Closed-form bounds for a benzenoid C₃₄H₂₀ hydrocarbon of eight rings in the Hubbard model

The molecule is C₃₄H₂₀, with the SMILES c1ccc2cc3c(ccc4cc5c(cc43)c3ccccc3c3c4ccccc4ccc53)cc2c1. Its 34 carbons, numbered in that order, have one π orbital each, and the 41 bonds are 1–2–…–15, 16–17–…–31, 32–33–34, 1–34, 4–33, 6–15, 7–32, 10–15, 12–31, 13–16, 16–21, 22–31 and 23–28. The Hamiltonian is H = −t Σ hᵢⱼ + U Σ nᵢ↑nᵢ↓, where hᵢⱼ = Σσ (c†ᵢσ cⱼσ + h.c.) hops along a bond. Here t = 1 and U = 2.4, so energies are in units of t.

We bracket E₀, the lowest energy of this finite lattice model with 34 π electrons, from the bond graph and its spectrum. Working figures are rounded, while bounds come from interval arithmetic.

Bounds are rounded outwards (lower ones down, upper ones up), and working figures to the nearest. Gaps and percentages come from the printed bounds.

The graph is bipartite, with the 17 atoms 1, 3, 5, 7, 9, 11, 13, 15, 17, 19, 21, 23, 25, 27, 29, 31 and 33 on one sublattice and 17 on the other, so by Lieb's theorem the ground state has spin 0. Its adjacency matrix A has no zero eigenvalues, and the eigenvalues are ±x, where y = x² solves y¹⁷ − 41y¹⁶ + 758y¹⁵ − … − 2304 = 0. So x = 2.60524, 2.44777, 2.21998, 2.09487, 1.86033, 1.66016, 1.49837, 1.41421 (twice), 1.24147, 1.10765, 1.06344, 1, 0.77725, 0.70845, 0.49387 and 0.43974. Dropping the repulsion gives E₀ ≥ −2Σx ≥ −48.095.

At half filling the repulsion equals 1.2Σ(nᵢ − 1)². Give each atom all of its repulsion and half of each hop. Its d neighbours act as one orbital with hopping √d/2, so that star's lowest energy is 0.6 − √(0.36 + d). With 20 of degree 2 and 14 of degree 3, E₀ ≥ −20×0.9363 − 14×1.2331 = −35.9894.

Langer and Mattis's bound splits H − 20.4 by spin, into two copies of Tσ + 0.6Σsᵢ(nᵢσ − ½), where Tσ is one spin's hopping and sᵢ = 2nᵢ,−σ − 1 = ±1 is conserved. With s the diagonal matrix of those signs, each is at least −½tr√(A² + 0.36 − 0.6(As + sA)). Changing sign on one sublattice reverses only the last term, so by concavity it can be dropped:
E₀ ≥ 20.4 − tr√(A² + 0.36) ≈ 20.4 − 2(2.6734 + 2.5202 + 2.2996 + 2.1791 + 1.9547 + 1.7653 + 1.6140 + 2×1.5362 + 1.3789 + 1.2597 + 1.2210 + 1.1662 + 0.9819 + 0.9284 + 0.7771 + 0.7439) = −32.6716, and the certified bound is E₀ ≥ −32.672.

For upper bounds, let the two spins fill the negative levels of −A with opposite staggered potentials ±Δ. At Δ = 0.4, with ω = √(x² + Δ²), each eigenvalue ±x contributes −x²/ω to the hopping energy and Δ/ω to the total staggered moment.

x | eigenvalues | ω | x²/ω | Δ/ω
2.60524 | 2 | 2.6358 | 2.5750 | 0.1518
2.44777 | 2 | 2.4802 | 2.4158 | 0.1613
2.21998 | 2 | 2.2557 | 2.1848 | 0.1773
2.09487 | 2 | 2.1327 | 2.0577 | 0.1876
1.86033 | 2 | 1.9028 | 1.8188 | 0.2102
1.66016 | 2 | 1.7077 | 1.6139 | 0.2342
1.49837 | 2 | 1.5508 | 1.4477 | 0.2579
1.41421 | 4 | 1.4697 | 1.3608 | 0.2722
1.24147 | 2 | 1.3043 | 1.1817 | 0.3067
1.10765 | 2 | 1.1777 | 1.0418 | 0.3396
1.06344 | 2 | 1.1362 | 0.9953 | 0.3521
1.00000 | 2 | 1.0770 | 0.9285 | 0.3714
0.77725 | 2 | 0.8741 | 0.6911 | 0.4576
0.70845 | 2 | 0.8136 | 0.6169 | 0.4916
0.49387 | 2 | 0.6355 | 0.3838 | 0.6294
0.43974 | 2 | 0.5945 | 0.3253 | 0.6728

The hopping energy is −45.9994, and the moment per atom is m = 0.32623. Each atom's double occupancy is (1 − mᵢ²)/4, and uneven moments only lower the total, so this spin-density wave's repulsion is at most 20.4(1 − m²) ≈ 18.2289, and E₀ ≤ −27.770. A self-consistent unrestricted determinant reaches −27.816, with |n↑ − n↓| = 0.44 (32), 0.42 (5), 0.40 (11), 0.39 (8, 9), 0.37 (3, 14, 34), 0.35 (29), 0.33 (1, 2, 27, 30), 0.32 (24), 0.30 (17, 20), 0.29 (25, 26), 0.28 (6, 18, 19, 22), 0.27 (7, 15), 0.26 (12, 13), 0.25 (4, 10, 31, 33), 0.23 (16) and 0.22 (21, 23, 28) on the atoms in brackets.

The free determinant Φ can also be mixed with Σ(nᵢ↑ − ½)(nᵢ↓ − ½)Φ. Φ's bond orders pᵢⱼ = (sign A)ᵢⱼ run from 0.435 on 13–16 to 0.785 on 8–9. Before rounding, they have Σp⁴ = 5.689 over all pairs and Σp³ = 8.847 over bonds. By Wick's theorem the new state has norm² v = (34 + 2×5.689)/16 = 2.836, and lies (48.094 + 2×8.847)/(4v) = 5.799 above Φ. This two-state mixture has about −27.694 + 2.8995 − √(2.8995² + 5.76v), and gives E₀ ≤ −29.768.

With the two-state mixture, −32.672 ≤ E₀ ≤ −29.768, a gap of 9.8% of that state's binding energy from separate atoms. The ground state is also a trial state at any other U′, with energy E₀ + (U′ − 2.4)D, where D = Σ⟨nᵢ↑nᵢ↓⟩. Langer and Mattis's bound is −44.086 at U′ = 0.5 and −22.061 at U′ = 5.5, so (−22.061 + 29.768)/3.1 ≤ D ≤ (−29.768 + 44.086)/1.9. The mean double occupancy D/34 therefore lies between 0.073 and 0.222.